Ising model on the AlB₂-type lattice, with J₁, J₂, J₃, W and h

The infinite AlB₂-type lattice consists of the integer points (x, y, z) with z even and x − y divisible by 3 (type A), or z odd and x − y not divisible by 3 (type B), with metric R² = 2x² + 2xy + 2y² + z². Each site has a spin σ = ±1, and H = Σ J σᵢσⱼ + Σ W σᵢσⱼσₖ − Σ h σᵢ, counting each pair once, with couplings labelled by symmetry class. W acts on every image of the triangle (0,0,0), (1,0,1), (0,0,2) (2 per site).

class | R² | example | pairs per site
1 | 2 | (1,0,1) to (0,1,1), B–B | 1
2 | 3 | (0,0,0) to (1,0,1), A–B | 4
3 | 4 | (1,0,−1) to (1,0,1), B–B | 2/3

Bound the ground-state energy per site, E₀, for (J₁, J₂, J₃, W, h) = (−6, 1, 4, 2, 3), (10, 1, −3, 2, 13) and (3, 1, −2, 1, 15).

With spatial averages M = ⟨σ⟩, C = ⟨σᵢσⱼ⟩ and T = ⟨σᵢσⱼσₖ⟩, the energy per site is E = J₁C₁ + 4J₂C₂ + (2/3)J₃C₃ + 2WT − (1/3)hM_A − (2/3)hM_B. An inequality that holds in every state of a small cluster can be averaged over all the cluster's symmetry images. That makes it a linear constraint on these moments in any configuration, periodic or not. Below, a, b, c, … are the values on a cluster's sites, in order, and brackets give the classes of their pairs. Each step adds a constraint that the last optimum violates, and minimizes E again. The steps were picked from a wider search, with the final certificate known.

For (−6, 1, 4, 2, 3), E = −M_A − 2M_B − 6C₁ + 4C₂ + (8/3)C₃ + 4T. Term by term, E ≥ −59/3 at the moments (M_A, M_B, C₁, C₂, C₃, T) = (1, 1, 1, −1, −1, −1).
On the pair a (0,0,0), b (1,0,1) [types AB; in class 2], L₁ = ⟨(1−a)(1−b)⟩ = 1 − M_A − M_B + C₂ ≥ 0. It was −2 at the last optimum; now linear programming gives E ≥ −53/3 at (−1, 1, 1, −1, −1, −1).
On (1,0,−1), (1,0,1) [types BB; in class 3], L₂ = ⟨(1−a)(1−b)⟩ = 1 − 2M_B + C₃ ≥ 0. It was −2; now E ≥ −50/3 at (0, 0, 1, −1, −1, −1).
On the triangle a (1,0,−1), b (0,0,0), c (1,0,1) [types BAB; ab, bc in class 2; ac in 3], ⟨(a+b+c)²⟩ = 3 + 4C₂ + 2C₃ ≥ 1, as the sum is odd, so L₃ = 1 + 2C₂ + C₃ ≥ 0. It was −2; now E ≥ −41/3 at (1, 0, 1, 0, −1, −1).
On (0,0,0), (1,0,1), (0,0,2) [types ABA], add these lines, whose means follow the arrows:
  −(a + c) → −2M_A
  −(ab + bc) → −2C₂
  2abc → 2T
Over 2³ states the least sum is −2, so L₄ = 1 − M_A − C₂ + T ≥ 0. It was −1; now E ≥ −119/9 at (1/3, 1/3, 1, −1/3, −1/3, −1).
The certificate is E + 119/9 = (5/9)L₁ + (13/18)L₂ + (35/18)L₃ + (4/9)L₄ + 6(1 − C₁) + (32/9)(1 + T), in which no term is negative. From above, a search of periodic cells suggests σ = −1 only where z ≡ 0 mod 3 (9-site cell). Per cell 0 of 9, 24 of 36 and 4 of 6 pairs are antiparallel, which matches the optimum, so E₀ = −119/9.
Relative to the ordering energy (a uniformly random configuration’s energy minus this one’s), 119/9, the gap went 49%, 34%, 26%, 3.4%, 0, and dropping one constraint reopens it to 8.4% (L₁), 11% (L₂), 26% (L₃) or 3.4% (L₄). For general couplings the multipliers are (12J₂ − 4J₃ + 3h)/9 on L₁, (4J₃ + 3h − 12J₂)/18 on L₂, (12J₂ + 8J₃ − 3h)/18 on L₃, (4J₃ − 12J₂)/9 on L₄, −J₁ on (1 − C₁) and (12J₂ − 4J₃ + 18W)/9 on (1 + T). Varying h alone, the proof holds for 4/3 ≤ h ≤ 44/3. Above 44/3 the structure is beaten by σ = −1 only where z ≡ 0 mod 4 (6-site cell), with moments (0, 1, 1, 0, 1, −1).

For (10, 1, −3, 2, 13), E = −(13/3)M_A − (26/3)M_B + 10C₁ + 4C₂ − 2C₃ + 4T. With L₁ to L₄, E ≥ −74/3 at (0, 1, −1, 0, 1, −1).
On (1,0,1), (0,1,1) [types BB; in class 1], L₅ = ⟨(1−a)(1−b)⟩ = 1 − 2M_B + C₁ ≥ 0. It was −2; now E ≥ −121/6 at (1/2, 0, −1, −1/2, 1, −1).
On (0,0,0), (1,0,1), (0,1,1) [types ABB; bc in 1; ab, ac in 2], (a+b+c)² ≥ 1 gives L₆ = 1 + C₁ + 2C₂ ≥ 0. It was −1; now E ≥ −49/3 at (1, 0, −1, 0, 1, 0).
The certificate is E + 49/3 = (1/3)L₁ + 4L₄ + (25/6)L₅ + (23/6)L₆ + 2(1 + C₁) + 2(1 − C₃). Take σ = −1 only where x − y ≡ 2 mod 3 (3-site cell). Per cell 3 of 3, 6 of 12 and 0 of 2 pairs are antiparallel, which matches the optimum, so E₀ = −49/3.
Relative to the ordering energy, 49/3, the gap went 51%, 23%, 0, and dropping one constraint reopens it to 24% (L₄), 51% (L₅) or 23% (L₆). Dropping just L₁ costs nothing. As C₂ = (1/2)L₆ − (1/2)(1 + C₁), any configuration within ε of E₀ has −(1/4)ε ≤ C₂ ≤ (3/23)ε.

For (3, 1, −2, 1, 15), E = −5M_A − 10M_B + 3C₁ + 4C₂ − (4/3)C₃ + 2T. With L₁ to L₆, E ≥ −32/3 at (1/3, 1/3, −1/3, −1/3, 1, −1).
On the tetrahedron a (0,0,0), b (1,0,1), c (0,1,1), d (0,0,2) [types ABBA], add:
  bc → C₁
  abd + acd → 2T
Over 2⁴ states the least sum is −1, so L₇ = 1 + C₁ + 2T ≥ 0. It was −4/3; now E ≥ −31/3 at (0, 1, 1, 0, 1, −1).
The certificate is E + 31/3 = (9/2)L₁ + (1/2)L₄ + (11/4)L₅ + (1/4)L₇ + (4/3)(1 − C₃) + (1 + T). Take σ = −1 only where z ≡ 0 mod 4 (6-site cell). Per cell 0 of 6, 12 of 24 and 0 of 4 pairs are antiparallel, which matches the optimum, so E₀ = −31/3.
Relative to the ordering energy, 31/3, the gap went 3.2%, 0, and dropping one constraint reopens it to 87% (L₁), 9.7% (L₄), 44% (L₅) or 3.2% (L₇). The simpler choice of σ = −1 only where x − y ≡ 2 mod 3 (3-site cell) has moments (1, 0, −1, 0, 1, 0), so the certificate's nonzero term is 1 + T = 1, and it lies 1 above the lower bound.

The searches whose results were kept took 0.9 s.